Ising model on the pyrochlore lattice, with J₁, J₂, J₃ and J₄

The infinite pyrochlore lattice has sites (0,0,0), (1,1,0), (1,0,1), (0,1,1), repeated with periods (2,2,0), (2,0,2) and (0,2,2), with metric R² = x² + y² + z². Each site has a spin σ = ±1, and H = Σ J σᵢσⱼ, counting each pair once, with couplings labelled by symmetry class.

class | R² | example | pairs per site
1 | 2 | (0,0,0) to (1,1,0) | 3
2 | 6 | (0,0,0) to (2,−1,1) | 6
3 | 8 | (0,0,0) to (−2,2,0), no site at its midpoint | 3
4 | 10 | (0,0,0) to (−3,1,0) | 6

Bound the ground-state energy per site, E₀, for (J₁, J₂, J₃, J₄) = (20, 8, −13, −20), (2, 1, 1, −1), (4, −2, 2, −1) and (−4, 3, −1, 4).

With spatial averages C = ⟨σᵢσⱼ⟩, the energy per site is E = 3J₁C₁ + 6J₂C₂ + 3J₃C₃ + 6J₄C₄. An inequality that holds in every state of a small cluster can be averaged over all the cluster's symmetry images. That makes it a linear constraint on these moments in any configuration, periodic or not. Below, a, b, c, … are the values on a cluster's sites, in order, and brackets give the classes of their pairs. Each step adds a constraint that the last optimum violates, and minimizes E again. The steps were picked from a wider search, with the final certificate known.

For (20, 8, −13, −20), E = 60C₁ + 48C₂ − 39C₃ − 120C₄. Term by term, E ≥ −267 at the moments (C₁, C₂, C₃, C₄) = (−1, −1, 1, 1).
On the triangle a (0,0,0), b (−3,1,0), c (0,1,1) [ac in class 1; ab, bc in 4], ⟨(a−b+c)²⟩ = 3 + 2C₁ − 4C₄ ≥ 1, as the sum is odd, so L₁ = 1 + C₁ − 2C₄ ≥ 0. It was −2 at the last optimum; now linear programming gives E ≥ −147 at (−1, −1, 1, 0).
On the triangle a (4,0,0), b (2,2,0), c (1,0,1) [bc in 2; ab in 3; ac in 4], (b+c−a)² ≥ 1 gives L₂ = 1 + C₂ − C₃ − C₄ ≥ 0. It was −1; now E ≥ −108 at (−1, −1, 0, 0).
On (2,2,0), (1,0,1), (3,1,2) [all pairs in class 2], (a+b+c)² ≥ 1 gives L₃ = 1 + 3C₂ ≥ 0. It was −2; now E ≥ −102 at (−1, −1/3, 2/3, 0).
On (3,−1,0), (0,0,0), (1,1,0) [bc in 1; ac in 3; ab in 4], (b+c−a)² ≥ 1 gives L₄ = 1 + C₁ − C₃ − C₄ ≥ 0. It was −2/3; now E ≥ −89 at (−1/3, −1/3, 1/3, 1/3).
On a (4,0,0), b (1,1,0), c (2,2,0), d (1,0,1), e (4,1,1) [ae, bc, bd in 1; cd, ce in 2; ac in 3; ab, ad, be, de in 4], ⟨(b+c+d−a−e)²⟩ = 5 + 6C₁ − 2C₃ − 8C₄ ≥ 1, so L₅ = 2 + 3C₁ − C₃ − 4C₄ ≥ 0. It was −2/3; now E ≥ −241/3 at (1/9, −1/3, 1/9, 5/9).
The certificate is E + 241/3 = 21L₁ + 26L₂ + (22/3)L₃ + 13L₅, in which no term is negative. From above, a search of periodic cells suggests σ = −1 only where z ≡ 0 mod 3 (12-site cell). Per cell 16 of 36, 48 of 72, 16 of 36 and 16 of 72 pairs are antiparallel, which matches the optimum, so E₀ = −241/3.
Relative to the ordering energy (a uniformly random configuration’s energy minus this one’s), 241/3, the gap went 232%, 83%, 34%, 27%, 11%, 0, and dropping one constraint reopens it to 12% (L₁), 43% (L₂), 18% (L₃) or 11% (L₅). For general couplings the multipliers are 3J₃ − 3J₁ − 6J₄ on L₁, −2J₁ − 2J₃ − 2J₄ on L₂, (2J₁ + 6J₂ + 2J₃ + 2J₄)/3 on L₃ and 2J₁ − J₃ + 2J₄ on L₅. Varying J₂ alone, the proof holds for J₂ ≥ 13/3. Below 13/3 the structure is beaten by σ = +1 everywhere, with moments (1, 1, 1, 1).

For (2, 1, 1, −1), E = 6C₁ + 6C₂ + 3C₃ − 6C₄. With L₁ to L₅, E ≥ −11 at (−1, −1/3, −1, 0).
On (0,0,0), (−2,2,0), (−2,0,2) [all pairs in class 3], (a+b+c)² ≥ 1 gives L₆ = 1 + 3C₃ ≥ 0. It was −2; now E ≥ −8 at (−1, −1/3, −1/3, −1/6).
On (0,0,0), (1,1,0), (1,0,1) [all pairs in class 1], (a+b+c)² ≥ 1 gives L₇ = 1 + 3C₁ ≥ 0. It was −2; now E ≥ −7 at (−1/3, −1/3, −1/3, 1/3).
On a (1,1,0), b (2,2,0), c (1,0,1), d (2,0,2), e (0,2,2) [ab, ac, cd in 1; ad, ae, bc, ce in 2; bd, be, de in 3], ⟨(a+b+c+d+e)²⟩ = 5 + 6C₁ + 8C₂ + 6C₃ ≥ 1, so L₈ = 2 + 3C₁ + 4C₂ + 3C₃ ≥ 0. It was −4/3; now E ≥ −17/3 at (−1/9, −1/3, −1/9, 4/9).
The certificate is E + 17/3 = 3L₁ + (2/3)L₃ + L₈. Take σ = −1 only at (0,−2,−2), (1,−1,−2), (2,0,−2), (3,1,−2), (0,2,−2), (1,3,−2), (0,0,0), (2,2,0), (−1,3,0), (1,5,0), (2,−1,1), (1,0,1), (0,1,1), (−1,2,1), (3,2,1), (2,3,1), (1,4,1), (0,5,1), (1,−2,3), (−1,0,3), (2,1,3), (0,3,3), (0,0,4), (1,1,4), with periods (4,4,0), (4,−4,0), (2,0,6) (48-site cell). Per cell 80 of 144, 192 of 288, 80 of 144 and 80 of 288 pairs are antiparallel, which matches the optimum, so E₀ = −17/3.
Relative to the ordering energy, 17/3, the gap went 94%, 41%, 24%, 0, and dropping one constraint reopens it to 12% (L₁), 9.4% (L₃) or 24% (L₈). The simpler choice of σ = −1 only at (0,0,0), (1,5,0), (1,0,1), (3,2,1), (2,3,1), (0,5,1), (0,2,2), (1,3,2), with periods (2,0,2), (2,4,−2), (−2,4,2) (16-site cell) has moments (−1/3, 0, −1/3, 1/3), so the certificate's nonzero term is L₃ = 1, and it lies (2/3)·1 = 2/3 above the lower bound.

For (4, −2, 2, −1), E = 12C₁ − 12C₂ + 6C₃ − 6C₄. With L₁ to L₈, E ≥ −20 at (−1/3, 1, −1/3, 1/3).
On (2,2,0), (0,1,1), (2,0,2) [ab, bc in 2; ac in 3], (a−b+c)² ≥ 1 gives L₉ = 1 − 2C₂ + C₃ ≥ 0. It was −4/3; now E ≥ −12 at (−1/3, 1/3, −1/3, 1/3).
On a (2,1,−1), b (0,0,0), c (2,2,0), d (1,0,1), e (0,1,1) [ac, bd, be, de in 1; ab, ad, cd, ce in 2; ae, bc in a further class 3′, with R² = 8], ⟨(b+d+e−a−c)²⟩ = 5 + 8C₁ − 8C₂ − 4C₃′ ≥ 1, so 1 + 2C₁ − 2C₂ − C₃′ ≥ 0. On a (3,0,−1), b (3,−1,0), c (0,0,0), d (2,2,0), e (2,0,2) [ab in 1; ad, be in 2; de in 3; cd, ce in 3′; ac, ae, bc, bd in 4], ⟨(c+d+e−a−b)²⟩ = 5 + 2C₁ − 4C₂ + 2C₃ − 8C₄ + 4C₃′ ≥ 1, so 2 + C₁ − 2C₂ + C₃ − 4C₄ + 2C₃′ ≥ 0. Adding these two with weights 2 and 1 cancels C₃′ and leaves L₁₀ = 4 + 5C₁ − 6C₂ + C₃ − 4C₄ ≥ 0. It was −4/3; now E ≥ −10 at (−1/3, 1/3, −1/3, 0).
The certificate is E + 10 = L₆ + (3/2)L₇ + (3/2)L₉ + (3/2)L₁₀. Take σ = −1 only at (0,0,0), (0,1,1), (2,0,2), (1,3,2), (3,0,3), (0,3,3), (1,1,4), (1,0,5), with periods (4,0,0), (0,4,0), (2,2,4) (16-site cell). Per cell 32 of 48, 32 of 96, 32 of 48 and 48 of 96 pairs are antiparallel, which matches the optimum, so E₀ = −10.
Relative to the ordering energy, 10, the gap went 100%, 20%, 0, and dropping one constraint reopens it to 8.0% (L₆), 26% (L₇), 20% (L₉) or 20% (L₁₀). As C₂ = 1/3 + (1/6)L₆ − (1/2)L₉, any configuration within ε of E₀ has 1/3 − (1/3)ε ≤ C₂ ≤ 1/3 + (1/6)ε.

For (−4, 3, −1, 4), E = −12C₁ + 18C₂ − 3C₃ + 24C₄. With L₁ to L₁₀, E ≥ −45 at (1, −1/3, 1, −1).
On the tetrahedron a (0,1,1), b (0,0,0), c (3,−1,0), d (3,2,1) [ab in 1; bc, cd, da in 4], one of a = b, b ≠ c, c ≠ d, d ≠ a must fail. Their failure rates obey (1 − C₁)/2 + 3(1 + C₄)/2 ≥ 1, or L₁₁ = 2 − C₁ + 3C₄ ≥ 0. It was −2; now E ≥ −29 at (1, −1/3, 1, −1/3).
On a (2,0,−2), b (0,2,−2), c (0,−1,−1), d (−1,0,−1), e (2,−2,0), f (−1,−1,0), g (0,0,0), k (1,1,0), l (−2,2,0), m (1,0,1), o (0,1,1), p (0,−2,2), r (−2,0,2), add these lines, whose means follow the arrows:
  −2(cg + dg + fg + gk + gm + go) → −12C₁
  ac + ak + bd + bk + ce + ck + cm + dk + dl + do + em + fm + fo + fp + fr + lo + mp + or → 18C₂
  ab + ae + bl + ep + lr + pr − 2(ag + bg + eg + gl + gp + gr) → −6C₃
  ad + am + bc + bo + cp + dr + ef + ek + fl + kl + mr + op → 12C₄
Over 2¹³ states the least sum is −12, so L₁₂ = 2 − 2C₁ + 3C₂ − C₃ + 2C₄ ≥ 0. It was −8/3; now E ≥ −21 at (−1/3, −1/3, 1/9, −7/9).
On a (0,0,0), b (1,1,0), c (2,2,0), d (1,0,1), e (0,1,1), f (4,1,1), g (3,2,1), k (2,3,1), l (1,4,1), m (2,0,2), o (3,1,2), p (0,2,2), r (1,3,2), s (2,1,3), t (1,2,3), u (1,1,4), add:
  2(bd + be + de) − 6(ab + ad + ae) → −12C₁
  3(bg + bk + bm + bp + cd + ce + co + cr + do + dp + ds + em + er + et + gm + kp + mt + ps) + gr + gs + ko + kt + ot + rs → 60C₂
  2(gt + ks + or) → 6C₃
  7(bs + bt + dk + dr + eg + eo) + 6(bf + bl + df + du + el + eu) + cs + ct + gp + km + mr + op → 84C₄
  2(fk + fs + gl + lt + ou + ru) − 4(ac + am + ap) → 0, in class 3′
  4(fr + ft + gu + ku + lo + ls) − 4(ag + ak + ao + ar + as + at) → 0, in a further class 5, with R² = 14
  2(cu + fp + lm) − 2(af + al + au) → 0, in a further class 7, with R² = 18
Over 2¹⁶ states the least sum is −54, so L₁₃ = 9 − 2C₁ + 10C₂ + C₃ + 14C₄ ≥ 0. It was −40/9; now E ≥ −75/4 at (9/16, −1/12, −1/3, −23/48).
On a (2,1,−1), b (1,2,−1), c (0,0,0), d (1,1,0), e (2,2,0), f (2,−1,1), g (1,0,1), k (0,1,1), l (−1,2,1), m (3,2,1), o (2,3,1), p (1,−1,2), r (2,0,2), s (−1,1,2), t (3,1,2), u (0,2,2), v (1,3,2), w (2,1,3), β (1,2,3), add:
  −2(ad + bd + fg + gp + kl + ks) − 4(ae + be + cd + cg + ck + em + eo + fr + lu + mo + pr + rt + rw + su + tw + uv + uβ + vβ) − 8(mt + ov + wβ) → −108C₁
  4(mv + mw + ot + oβ + tβ + vw) + 2(ag + am + bk + bo + df + dl + dm + do + et + ev + ft + gs + gt + gw + kp + kv + kβ + lv + mr + ou + pw + rβ + sβ + uw) − 2(dr + du + eg + ek + gu + kr) → 60C₂
  3(ar + at + bu + bv + ef + el + fm + lo + pu + pβ + rs + sw) + 2(dw + dβ + ew + eβ + go + gv + km + kt + mu + or + rv + tu) → 60C₄
  3(au + br + ep + es + fu + lr) + av + bt + fβ + lw + mp + os − 2(al + ap + bf + bs + cm + co + ct + cv + cw + cβ + fs + lp) → 0, in class 5
Over 2¹⁹ states the least sum is −84, so L₁₄ = 7 − 9C₁ + 5C₂ + 5C₄ ≥ 0. It was −7/8; now E ≥ −317/17 at (23/51, −11/153, −23/153, −79/153).
The certificate is E + 317/17 = (40/17)L₁₁ + (62/17)L₁₂ + (11/17)L₁₃ + (2/17)L₁₄. Take σ = −1 only where x + y − z ≡ 0 mod 8 (8-site cell). Per cell 6 of 24, 24 of 48, 12 of 24 and 36 of 48 pairs are antiparallel, and the moments are (1/2, 0, 0, −1/2), so −317/17 ≤ E₀ ≤ −18. The gap, (11/17)·1 = 11/17, comes from L₁₃ = 1. The search did not close it.
Relative to the ordering energy, 18, the gap went 150%, 61%, 17%, 4.2%, 3.6%, and dropping one constraint widens it to 24% (L₁₁), 31% (L₁₂), 17% (L₁₃) or 4.2% (L₁₄). The simpler choice of σ = −1 only where x ≡ 1 mod 2 (4-site cell) has moments (−1/3, −1/3, 1, −1/3), so the certificate's nonzero terms are L₁₁ = 4/3, L₁₃ = 8/3 and L₁₄ = 20/3, and it lies (40/17)·(4/3) + (11/17)·(8/3) + (2/17)·(20/3) = 96/17 above the lower bound.

The searches whose results were kept took 3 s.